Moment hierarchy for the spin-1/2 Heisenberg model on the triangle-decorated hyperhoneycomb lattice, J = (1, 1, 1, 1)

Spins 1/2 sit on the infinite hyperhoneycomb lattice with an extra site joined to both ends of every bond. Its 3D cell has ten sites (A1 to A4, B1, B2, C1 to C4), and A4(0,0,1) is A4 shifted by (0,0,1) cells. Each cell's 18 bonds form four symmetry classes:
class 1, J₁ = 1: A1–A4(0,0,1), A2–A3 (original bonds, making dimers)
class 2, J₂ = 1: A1–B1, A2–B2, A3–B2, A4–B1(0,0,−1) (making three-site paths)
class 3, J₃ = 1: A1–A2, A1–A2(0,1,0), A3–A4, A3–A4(1,0,0) (original bonds, making chains)
class 4, J₄ = 1: A1–C1, A1–C2, A2–C1, A2–C2(0,−1,0), A3–C3(1,0,0), A3–C4, A4–C3, A4–C4 (making chains)
H = Σ J Sᵢ·Sⱼ counts each bond once, with ħ = 1. Bound the ground-state energy per site, e.

Bounds and proved ranges are rounded outwards (lower ends down, upper ends up), and a tiny safety margin can shift even round values. Gaps and percentages come from the printed numbers.

Let c₁, c₂, c₃, c₄ be the means of ⟨S·S⟩ over each class. Then e = 0.2 c₁ + 0.4 c₂ + 0.4 c₃ + 0.8 c₄. Adding angular momenta shows c₁ + 2c₂ ≥ −3/4 on a triangle (A1, B1, A4(0,0,1)) and c₃ + 2c₄ ≥ −3/4 on a triangle (A1, A2, C1). Multiplying by 0.2 and 0.4 and summing gives e ≥ −0.4500.

Any state bounds e from above. These repeat a unit along the given cell vectors, perhaps with commuting or disjoint gates on top, so that interval arithmetic can evaluate them on the infinite lattice.
optimized unit | repeated by | e ≤
ten unentangled spins | (1,0,0) (0,1,0) (0,0,1) | −0.225 + 10⁻⁶
ten spins with 18 commuting gates exp(−iθSᶻSᶻ), one a bond, in local axes | (1,0,0) (0,1,0) (0,0,1) | −0.3631
one 10-site cluster | (1,0,0) (0,1,0) (0,0,1) | −0.3821
one 10-site cluster joined by two 4-site gates | (1,0,0) (0,1,0) (0,0,1) | −0.3918

The matrix ⟨P†Q⟩ over any list of operators is positive semidefinite in every state. A ground state averaged over symmetries keeps its energy, so entries can be equated under translations and 16 point operations, and many vanish or coincide by spin symmetries and time reversal. Optimizing over the remaining entries, or moments, is a semidefinite program, whose dual certificate is verified in interval arithmetic. Lists are centred on A1, B1 and C1, with 1 included, and reach is the sum of an operator's sites' distances from the centre, in bonds. For example, with A1, A4(0,0,1), B1 as sites 0 to 2, the matrix's real part, summed over components, includes
P \ Q | S₀ | S₁ | S₂ | iS₀×S₁ | iS₀×S₂
S₀ | 3/4 | c₁ | c₂ | −c₁ | −c₂
S₁ | c₁ | 3/4 | c₂ | c₁ | 0
S₂ | c₂ | c₂ | 3/4 | 0 | c₂
iS₀×S₁ | −c₁ | c₁ | 0 | 3/8 − (1/2)c₁ | (1/2)c₂
iS₀×S₂ | −c₂ | 0 | c₂ | (1/2)c₂ | 3/8 − (1/2)c₂

rung | operators added (how many at each centre) | moments | e ≥ | relative gap to −0.3918 | uncertified c₁, c₂, c₃, c₄ | seconds
1 | Sᵢ to reach 1 (7+3+3) | 11 | −0.6751 | 72% | −0.37, −0.38, −0.37, −0.38 | <0.1
2 | Sᵢ to reach 3 (43+27+27) | 120 | −0.6751 | 72% | −0.38, −0.38, −0.38, −0.38 | <0.1
3 | Sᵢ·Sⱼ on bonds to reach 4 (27+15+15) | 194 | −0.4501 | 15% | −0.17, −0.29, −0.17, −0.29 | <0.1
4 | Sᵢ×Sⱼ on bonds to reach 4 (27+15+15) | 342 | −0.4501 | 15% | −0.11, −0.32, −0.11, −0.32 | 0.2
5 | rank-2 SᵢSⱼ on bonds to reach 4 (27+15+15) | 342 | −0.4501 | 15% | −0.10, −0.32, −0.10, −0.32 | 0.1
6 | products of spins two steps apart to reach 3 (108+48+48) | 1150 | −0.4292 | 9.5% | −0.06, −0.33, −0.06, −0.33 | 0.9
7 | three-spin products to reach 2 (60+4+4) | 1394 | −0.4122 | 5.2% | −0.02, −0.33, −0.02, −0.33 | 3
8 | products of spins two steps apart to reach 4 (216+120+120); three-spin products to reach 4 (156+68+68) | 4233 | −0.4098 | 4.6% | −0.02, −0.33, −0.02, −0.33 | 34
Rank 2 is the symmetric traceless part of the tensor product, and pairs two steps apart get all three products. Three-spin products live on connected triples, as Sᵢ(Sⱼ·Sₖ) and Sᵢ·(Sⱼ×Sₖ). The levels of a five-arm star require c₂ + 2c₃ + 2c₄ ≥ −1.75, but rungs 1 and 2 have −1.88 and −1.90. Rung 3 has −1.21.

Starting from rung 7's −0.4122, each group of operators is either dropped or extended by one shell, and the extensions' gains were used to choose rung 8:
operators | e ≥ if dropped | next reach (how many) | moments | e ≥ if extended
Sᵢ | −0.4137 | 4 (91+59+59) | 2141 | −0.4122
Sᵢ·Sⱼ on bonds | −0.4124 | 5 (51+31+31) | 1660 | −0.4121
Sᵢ×Sⱼ on bonds | −0.4138 | 5 (51+31+31) | 1918 | −0.4120
rank-2 SᵢSⱼ on bonds | −0.4122 | 5 (51+31+31) | 2184 | −0.4122
products of spins two steps apart | −0.4145 | 4 (216+120+120) | 2707 | −0.4115
three-spin products | −0.4292 | 3 (108+36+36) | 1562 | −0.4114
Dropping three-spin products costs most, 0.017 or 83% of that rung's gap. Adding Sᵢ·Sⱼ on bonds gained 0.225 at first, but only 0.0002 of that is lost by dropping them now.

Rung 8 raises the −0.4500 worked out above to −0.4098, with a separate certificate that isn't printed. So −0.4098 ≤ e ≤ −0.3918, which is 0.1668 to 0.1848 below the unentangled state's −0.225. Diagonalizing 20 sites with periods (1,1,0) (1,0,−1) (1,−1,0) gives an uncertified −0.4013. Minimizing and maximizing a mean under rung 7 and e ≤ −0.3918 bounds it too.
symmetry-averaged mean | rung 8, uncertified | best trial state | proved range
c₁ | −0.019 | 0.059 | −0.364 to 0.208
c₂ | −0.332 | −0.353 | −0.464 to −0.128
c₃ | −0.019 | 0.042 | not run
c₄ | −0.332 | −0.349 | −0.423 to −0.187
S·S on A1–B2 (2 steps) | −0.013 | not run | −0.226 to 0.206
S·S on A1–C1(0,1,0) (2 steps) | −0.013 | not run | −0.203 to 0.230
S·S on A1–B1(0,1,0) (3 steps) | −0.049 | not run | ≥ −0.403
S·S on A1–C3(1,0,1) (3 steps) | −0.049 | not run | not run
S·S on A1–A1(1,0,0) (4 steps) | 0.034 | not run | not run

At other values of J₄, rung 7 and a state with commuting gates, its repeating unit and angles chosen afresh for each row, give these bounds, beside the rung's uncertified means:
J₄ | e ≥ | e ≤ | relative gap | c₁ | c₂ | c₃ | c₄ | S·S on A1–B2
0.25 | −0.3003 | −0.2556 | 17% | −0.03 | −0.33 | −0.38 | −0.07 | 0.15
0.5 | −0.3202 | −0.2675 | 20% | −0.04 | −0.33 | −0.32 | −0.14 | 0.13
0.75 | −0.3554 | −0.2997 | 19% | −0.04 | −0.33 | −0.20 | −0.23 | 0.08
1.25 | −0.4841 | −0.4321 | 12% | −0.03 | −0.31 | 0.07 | −0.38 | −0.06
1.5 | −0.5630 | −0.5041 | 12% | −0.04 | −0.28 | 0.11 | −0.41 | −0.09
2 | −0.7299 | −0.6546 | 12% | −0.06 | −0.24 | 0.15 | −0.43 | −0.12